Sums of squares for a spin-½ chain with YXY and Z terms

Each site n ∈ ℤ has a spin ½, with Pauli matrices Xₙ, Yₙ, Zₙ, and

H = Σₙ [YₙXₙ₊₁Yₙ₊₂ − 2 Zₙ].

Bound the ground-state energy per site, e, by writing H as a constant plus squares.

Bounds are rounded outwards (lower ones down, upper ones up). Gaps come from the printed numbers.

Term by term, e ≥ −3. Anticommuting terms do better: (Y₁X₂Y₃ − 2Z₁)² = 5, so e ≥ −√5 ≥ −2.237.

A square A†A has a nonnegative mean, and a Pauli string's lies in [−1, 1]. Write ≃ for equality once summed over translates.
A = 4 − Z₂ − 3Z₃ + 2Y₁X₂Y₃ − Y₁Y₂X₃ + Y₂Y₃X₄ has A†A = 32 − 8Z₂ − 24Z₃ + 2Z₂Z₃ + 16Y₁X₂Y₃ − 8Y₁Y₂X₃ + 8Y₂Y₃X₄ ≃ 32 − 32Z₁ + 2Z₁Z₂ + 16Y₁X₂Y₃.
The summand of H is then ≃ 0.0625 A†A − 2 − 0.125 Z₁Z₂, so e ≥ −2 − 0.125 = −2.125.

A better choice:
B = 12 − 4Z₃ − 8Z₃Z₄ + 3X₁X₂X₃ + 7Y₁X₂Y₃ − Y₁Y₂X₃ has B†B = 283 − 96Z₃ + 64Z₄ + 6Z₁Z₂ − 14Z₂Z₃ − 192Z₃Z₄ − 42Z₁Z₃ + 72X₁X₂X₃ + 168Y₁X₂Y₃ − 24Y₁Y₂X₃ ≃ 283 − 32Z₁ − 200Z₁Z₂ − 42Z₁Z₃ + 72X₁X₂X₃ + 168Y₁X₂Y₃ − 24Y₁Y₂X₃.
C = 12 − 8Z₂ − 8Z₃ + 5Z₂Z₃ + 5Y₁X₂Y₃ − Y₁Y₂X₃ + 3Y₂Y₃X₄ has C†C = 332 − 272Z₂ − 272Z₃ + 238Z₂Z₃ + 110Y₁X₂Y₃ + 26Y₁Y₂X₃ − 30X₂X₃X₄ + 72Y₂Y₃X₄ ≃ 332 − 544Z₁ + 238Z₁Z₂ − 30X₁X₂X₃ + 110Y₁X₂Y₃ + 98Y₁Y₂X₃.
D = 6 − Z₃ − 2Z₂Z₃ − 3Z₃Z₄ + 4Y₁X₂Y₃ − 3Y₁Y₂X₃ has D†D = 75 + 4Z₂ − 12Z₃ + 6Z₄ − 48Z₂Z₃ − 36Z₃Z₄ + 12Z₂Z₄ + 60Y₁X₂Y₃ − 52Y₁Y₂X₃ ≃ 75 − 2Z₁ − 84Z₁Z₂ + 12Z₁Z₃ + 60Y₁X₂Y₃ − 52Y₁Y₂X₃.
The summand of H is then ≃ 0.00148 B†B + 0.00355 C†C + 0.006 D†D − 2.04744 − 0.00944 Z₁ − 0.0449 Z₁Z₂ − 0.00984 Z₁Z₃ − 0.00006 X₁X₂X₃ + 0.00086 Y₁X₂Y₃ − 0.00038 Y₁Y₂X₃, so e ≥ −2.11292, after subtracting the sizes of the leftover strings.

Matrix-product states of bond dimension χ give e ≤ −2.041 (χ = 2), −2.08583 (χ = 4) and −2.08584 (χ = 8 to 32). From its unrounded means, the best has ⟨B†B⟩ = 5.0, ⟨C†C⟩ = 2.67 and ⟨D†D⟩ = 1.08. With their weights these contribute 0.0074 + 0.0095 + 0.0065 = 0.0234 to its excess of about 0.0271 over −2.11292, and the leftover strings the rest. The best product state found has −2.00000, which puts the correlation energy at about 0.08584. Gaps to −2.08584 below are fractions of that.

A semidefinite program finds the best squares built from all strings, of limited length, in a window of sites, with leftover terms of H bounded by their size:

most factors | most sites spanned | window | strings | e ≥ | gap | time
1 | 1 | 4 | 13 | −3 | 11× | 0.01 s
1 | 1 | 12 | 37 | −3 | 11× | 0.01 s
2 | 2 | 4 | 40 | −2.112 | 30% | 0.02 s
2 | 2 | 10 | 112 | −2.0906 | 5.5% | 0.06 s
2 | 3 | 6 | 100 | −2.0932 | 8.6% | 0.04 s
3 | 3 | 4 | 112 | −2.104 | 21% | 0.03 s
3 | 3 | 6 | 208 | −2.0930 | 8.3% | 0.1 s
2 | 3 | 10 | 184 | −2.0874 | 1.8% | 0.2 s
3 | 3 | 8 | 304 | −2.08654 | 0.82% | 0.7 s
3 | 3 | 12 | 496 | −2.08600 | 0.19% | 5 s
3 | 4 | 6 | 397 | −2.0930 | 8.3% | 0.6 s
4 | 4 | 6 | 640 | −2.0930 | 8.3% | 2 s

So −2.08600 ≤ e ≤ −2.08584. The lower bound comes from the row (3, 3, 12), by a separate certificate that is not printed. The row (2, 3, 10) falls from −2.0874 to −2.0892 when the squares may not use Yₙ anywhere, −2.0891 without Xₙ, −2.0883 without YₙYₙ₊₁, −2.0880 without YₙXₙ₊₁, −2.0880 without XₙYₙ₊₁, −2.08781 without XₙXₙ₊₁, −2.0876 without YₙZₙ₊₁ and −2.0876 without ZₙYₙ₊₁. Other strings, which it uses no more than these, were not tested.

uncertified mean | best row's optimum | trial state
YₙXₙ₊₁Yₙ₊₂ | −0.178 | −0.177
Zₙ | 0.954 | 0.954
ZₙZₙ₊₁ | 0.966 | 0.967
ZₙZₙ₊₂ | 0.938 | 0.938
XₙXₙ₊₁Xₙ₊₂ | 0.154 | 0.154
YₙYₙ₊₁Xₙ₊₂ | −0.165 | −0.165